Order of two Bloch levels at X in a rectangular lattice with plane group pg

A particle in the infinite continuum has H = −∇² + V, with

V = −0.6 C₁ − C₂ − 0.8 C₃
C₁ = cos x
C₂ = sin x sin y
C₃ = sin 2x cos y

The coordinates are the phases bᵢ·r of the cell's reciprocal basis, so ∇² = ∂x² + 2∂y², with energies in units of ħ²b₁²/2m. Reciprocal vectors G = (h, j) have integer entries, and |G|² = h² + 2j².

At Bloch vector k = (1/2, 0), sector A is odd under (x, y) → (−x, y + π). Sector B is even under (−x, y + π). Bound their lowest levels, E_A and E_B, and Δ = E_B − E_A.

Bounds are rounded outwards (lower ones down, upper ones up). Percentages, and bounds on Δ for this V, come from the printed numbers.

Term by term V ≥ −(0.6×1 + 1×1 + 0.8×1) = −2.4, and subdividing the cell proves V ≥ v = −1.5.

Sector A has symmetrized waves of kinetic energy 0.25, 2.25, 2.25, …, of which ten are needed.

function | kinetic energy t | mean square
f₁ = sin(x/2) | 0.25 | 1/2
f₂ = sin(3x/2) | 2.25 | 1/2
f₃ = cos(x/2) sin y | 2.25 | 1/4
f₄ = cos(3x/2) cos y | 4.25 | 1/4
f₅ = cos(3x/2) sin y | 4.25 | 1/4
f₆ = cos(5x/2) cos y | 8.25 | 1/4
f₇ = sin(x/2) cos 2y | 8.25 | 1/4
f₈ = sin(3x/2) sin 2y | 10.25 | 1/4
f₉ = sin(3x/2) cos 2y | 10.25 | 1/4
f₁₀ = sin(5x/2) sin 2y | 14.25 | 1/4

C₁f₁ = −(1/2) f₁ + (1/2) f₂
C₂f₁ = (1/2) f₃ − (1/2) f₅
C₃f₁ = (1/2) f₄ − (1/2) f₆
Vf₁ = 0.3 f₁ − 0.3 f₂ − 0.5 f₃ − 0.4 f₄ + 0.5 f₅ + 0.4 f₆
C₁f₃ = (1/2) f₃ + (1/2) f₅
C₂f₃ = (1/4) f₁ + (1/4) f₂ − (1/4) f₇ − (1/4) f₉
C₃f₃ = (1/4) f₈ + (1/4) f₁₀
Vf₃ = −0.25 f₁ − 0.25 f₂ − 0.3 f₃ − 0.3 f₅ + 0.25 f₇ − 0.2 f₈ + 0.25 f₉ − 0.2 f₁₀

So f₁ has energy θ = 0.25 + 0.3 = 0.55, and squared couplings (after normalization) w₂ = 0.3² = 0.09, w₃ = 0.5²/2 = 0.125, w₄ = 0.4²/2 = 0.08, w₅ = 0.5²/2 = 0.125 and w₆ = 0.4²/2 = 0.08. Orthogonal to f₁ and f₃, H ≥ t + v ≥ 2.25 − 1.5 = 0.75. So E = 0.151 is a lower bound if the Schur complement of H − E on f₁ and f₃ is nonnegative. Each other function lowers that by at most the product of its couplings over t + v − E, which leaves 1/2 × [[a, b], [b, c]], with
a = 0.399 − 0.09/0.599 − 0.205/2.599 − 0.08/6.599 ≥ 0.1577
c = 0.8995 − 0.0625/0.599 − 0.045/2.599 − 0.03125/6.599 − 0.05125/8.599 − 0.02/12.599 ≥ 0.7655
|b| = |−0.25 − 0.075/0.599 + 0.075/2.599| ≤ 0.3464
As a > 0 and ac ≥ b², E_A ≥ 0.151. From above, f₁ + u f₃ has energy (0.55 − 0.5 u + 0.975 u²)/(1 + 0.5 u²), and u = 0.34 gives E_A ≤ 0.466.

Sector B starts at t = 0.25, 2.25, 2.25, …, of which ten are needed.

function | t | mean square
g₁ = cos(x/2) | 0.25 | 1/2
g₂ = cos(3x/2) | 2.25 | 1/2
g₃ = sin(x/2) sin y | 2.25 | 1/4
g₄ = sin(3x/2) sin y | 4.25 | 1/4
g₅ = sin(3x/2) cos y | 4.25 | 1/4
g₆ = sin(5x/2) cos y | 8.25 | 1/4
g₇ = cos(x/2) cos 2y | 8.25 | 1/4
g₈ = cos(3x/2) cos 2y | 10.25 | 1/4
g₉ = cos(3x/2) sin 2y | 10.25 | 1/4
g₁₀ = cos(5x/2) sin 2y | 14.25 | 1/4

C₁g₁ = (1/2) g₁ + (1/2) g₂
C₂g₁ = (1/2) g₃ + (1/2) g₄
C₃g₁ = (1/2) g₅ + (1/2) g₆
Vg₁ = −0.3 g₁ − 0.3 g₂ − 0.5 g₃ − 0.5 g₄ − 0.4 g₅ − 0.4 g₆
C₁g₃ = −(1/2) g₃ + (1/2) g₄
C₂g₃ = (1/4) g₁ − (1/4) g₂ − (1/4) g₇ + (1/4) g₈
C₃g₃ = (1/4) g₉ − (1/4) g₁₀
Vg₃ = −0.25 g₁ + 0.25 g₂ + 0.3 g₃ − 0.3 g₄ + 0.25 g₇ − 0.25 g₈ − 0.2 g₉ + 0.2 g₁₀

Here θ = 0.25 − 0.3 = −0.05, and w₂ = 0.3² = 0.09, w₃ = 0.5²/2 = 0.125, w₄ = 0.5²/2 = 0.125, w₅ = 0.4²/2 = 0.08 and w₆ = 0.4²/2 = 0.08. Keeping g₁ and g₃, with E = −0.251 below 2.25 − 1.5:
a = 0.201 − 0.09/1.001 − 0.205/3.001 − 0.08/7.001 ≥ 0.0313
c = 1.4005 − 0.0625/1.001 − 0.045/3.001 − 0.03125/7.001 − 0.05125/9.001 − 0.02/13.001 ≥ 1.3113
|b| = |−0.25 + 0.075/1.001 − 0.075/3.001| ≤ 0.2001
As a > 0 and ac ≥ b², E_B ≥ −0.251. From above, g₁ + u g₃ has energy (−0.05 − 0.5 u + 1.275 u²)/(1 + 0.5 u²), and u = 0.19 gives E_B ≤ −0.097.

So far −0.717 ≤ Δ ≤ −0.248, which already puts B lower. Now let P project on a sector's n functions of least kinetic energy, listed above or not. Ritz's upper bound ignores the rest. Schur's lower bound keeps the couplings to them, but lowers V to −1.5 among them. Aronszajn's lowers W = V + 1.5 ≥ 0 to WP(PWP)⁻¹PW, and also bounds the second level, which Temple's inequality needs.

sector | n | Ritz (upper) | Schur | Aronszajn | Temple | (upper − best lower)/splitting | time
A | 1 | 0.55 | 0.11 | 0.17 | −1.96 | 72% | 4 ms
A | 4 | 0.387 | 0.311 | 0.316 | 0.191 | 13% | 3 ms
A | 11 | 0.3399 | 0.3380 | 0.3380 | 0.3258 | 0.36% | 3 ms
A | 25 | 0.3382578 | 0.3382537 | 0.3382538 | 0.3381833 | 0.00076% | 4 ms
B | 1 | −0.05 | −0.33 | −0.29 | −0.68 | 46% | 3 ms
B | 4 | −0.124 | −0.214 | −0.206 | −0.282 | 16% | 3 ms
B | 11 | −0.18753 | −0.18813 | −0.18811 | −0.19092 | 0.11% | 3 ms
B | 25 | −0.1880508 | −0.1880536 | −0.1880535 | −0.1880858 | 0.00051% | 4 ms

Hence −0.5263113 ≤ Δ ≤ −0.5263046, and B is lower. Among all the levels at this k (uncertified), E_A is band 2 and E_B is band 1.

First-order perturbation theory gives Δ = −0.6. Second order gives 0.55 − 0.215/2 − 0.205/4 − 0.08/8 ≈ 0.3813 for A, which is provably too high, by about 8.2% of |Δ|. For B it gives −0.05 − 0.215/2 − 0.205/4 − 0.08/8 ≈ −0.2188, which is provably too low, by about 5.8% of |Δ|.

With λV in place of V, second order predicts Δ ≈ −0.6 λ.

λ | predicted | certified Δ
−1 | 0.600 | [0.526, 0.527]
0.25 | −0.150 | [−0.149, −0.148]
0.5 | −0.300 | [−0.291, −0.290]
1 | −0.600 | [−0.527, −0.526]
2 | −1.20 | [−0.719, −0.718]
4 | −2.40 | [−0.589, −0.588]